Supersymmetric fermions on a graph of six sites and ten bonds

Spinless fermions may not occupy both ends of a bond, and the bonds are 1–2, 1–3, 2–3, 2–4, 3–4, 3–5, 3–6, 4–5, 4–6, 5–6. Pᵢ projects on the states with all neighbours of i empty, and H = Σᵢ λᵢ²Pᵢ + Σ λᵢλⱼ(Pᵢc†ᵢcⱼPⱼ + h.c.), the second sum over bonds. Find the lowest eigenvalue E₀, and the particle numbers N at which it occurs, for
  (a) λ = (1, 1, 2, 2, 2, 2)
  (b) λ = (3, 2, 2, 1, 1, 1)
  (c) λ = (3, 3, 3, 2, 3, 3)
  (d) λ = (1, 2, 1, 2, 2, 2)

(a) Q = Σ λᵢcᵢPᵢ has Q² = 0 and QQ† + Q†Q = H. So H ≥ 0, and Q pairs every state of positive energy with one of the other parity. Counting configurations by N gives Witten's index 1 − 6 + 5 = 0, which decides nothing. With kets listing the occupied sites, created in ascending order, Q|i⟩ = λᵢ|∅⟩ and
  Q|14⟩ = −2|1⟩ + |4⟩; Q|15⟩ = −2|1⟩ + |5⟩; Q|16⟩ = −2|1⟩ + |6⟩; Q|25⟩ = −2|2⟩ + |5⟩; Q|26⟩ = −2|2⟩ + |6⟩
On N = 1 to 2, Q has the ranks 1, 4, whatever the λ, as rescaling each ket by the product of its λᵢ shows. A sector has as many zero-energy states as configurations, minus the ranks of Q into it and out of it. At N = 1 the number of zero-energy states is 6 − 1 − 4 = 1, namely |1⟩ + |2⟩ − 7|3⟩ + 2|4⟩ + 2|5⟩ + 2|6⟩. On that state Q gives the coefficients 1 + 1 − 14 + 4 + 4 + 4 on |∅⟩, and Q† gives −2 + 2 on |14⟩, −2 + 2 on |15⟩, −2 + 2 on |16⟩, −2 + 2 on |25⟩, −2 + 2 on |26⟩. All these sums vanish. At N = 2 the number of zero-energy states is 5 − 4 = 1, namely |15⟩ − |16⟩ − |25⟩ + |26⟩. On that state Q gives the coefficients −2 + 2 on |1⟩, 2 − 2 on |2⟩, 1 − 1 on |5⟩, −1 + 1 on |6⟩, and Q† finds no free site. All these sums vanish. So E₀ = 0, and it occurs only at N = 1 and 2.

(b) Now
  Q|14⟩ = −|1⟩ + 3|4⟩; Q|15⟩ = −|1⟩ + 3|5⟩; Q|16⟩ = −|1⟩ + 3|6⟩; Q|25⟩ = −|2⟩ + 2|5⟩; Q|26⟩ = −|2⟩ + 2|6⟩
On N = 1 to 2, Q has the ranks 1, 4. At N = 1 the number of zero-energy states is 6 − 1 − 4 = 1, namely 3|1⟩ + 2|2⟩ − 8|3⟩ + |4⟩ + |5⟩ + |6⟩. On that state Q gives the coefficients 9 + 4 − 16 + 1 + 1 + 1 on |∅⟩, and Q† gives −3 + 3 on |14⟩, −3 + 3 on |15⟩, −3 + 3 on |16⟩, −2 + 2 on |25⟩, −2 + 2 on |26⟩. All these sums vanish. At N = 2 the number of zero-energy states is 5 − 4 = 1, namely 2|15⟩ − 2|16⟩ − 3|25⟩ + 3|26⟩. On that state Q gives the coefficients −2 + 2 on |1⟩, 3 − 3 on |2⟩, 6 − 6 on |5⟩, −6 + 6 on |6⟩, and Q† finds no free site. All these sums vanish. So E₀ = 0, and it occurs only at N = 1 and 2.

(c) Now
  Q|14⟩ = −2|1⟩ + 3|4⟩; Q|15⟩ = −3|1⟩ + 3|5⟩; Q|16⟩ = −3|1⟩ + 3|6⟩; Q|25⟩ = −3|2⟩ + 3|5⟩; Q|26⟩ = −3|2⟩ + 3|6⟩
On N = 1 to 2, Q has the ranks 1, 4. At N = 1 the number of zero-energy states is 6 − 1 − 4 = 1, namely 9|1⟩ + 9|2⟩ − 40|3⟩ + 6|4⟩ + 9|5⟩ + 9|6⟩. On that state Q gives the coefficients 27 + 27 − 120 + 12 + 27 + 27 on |∅⟩, and Q† gives −18 + 18 on |14⟩, −27 + 27 on |15⟩, −27 + 27 on |16⟩, −27 + 27 on |25⟩, −27 + 27 on |26⟩. All these sums vanish. At N = 2 the number of zero-energy states is 5 − 4 = 1, namely |15⟩ − |16⟩ − |25⟩ + |26⟩. On that state Q gives the coefficients −3 + 3 on |1⟩, 3 − 3 on |2⟩, 3 − 3 on |5⟩, −3 + 3 on |6⟩, and Q† finds no free site. All these sums vanish. So E₀ = 0, and it occurs only at N = 1 and 2.

(d) Now
  Q|14⟩ = −2|1⟩ + |4⟩; Q|15⟩ = −2|1⟩ + |5⟩; Q|16⟩ = −2|1⟩ + |6⟩; Q|25⟩ = −2|2⟩ + 2|5⟩; Q|26⟩ = −2|2⟩ + 2|6⟩
On N = 1 to 2, Q has the ranks 1, 4. At N = 1 the number of zero-energy states is 6 − 1 − 4 = 1, namely |1⟩ + 2|2⟩ − 17|3⟩ + 2|4⟩ + 2|5⟩ + 2|6⟩. On that state Q gives the coefficients 1 + 4 − 17 + 4 + 4 + 4 on |∅⟩, and Q† gives −2 + 2 on |14⟩, −2 + 2 on |15⟩, −2 + 2 on |16⟩, −4 + 4 on |25⟩, −4 + 4 on |26⟩. All these sums vanish. At N = 2 the number of zero-energy states is 5 − 4 = 1, namely 2|15⟩ − 2|16⟩ − |25⟩ + |26⟩. On that state Q gives the coefficients −4 + 4 on |1⟩, 2 − 2 on |2⟩, 2 − 2 on |5⟩, −2 + 2 on |6⟩, and Q† finds no free site. All these sums vanish. So E₀ = 0, and it occurs only at N = 1 and 2.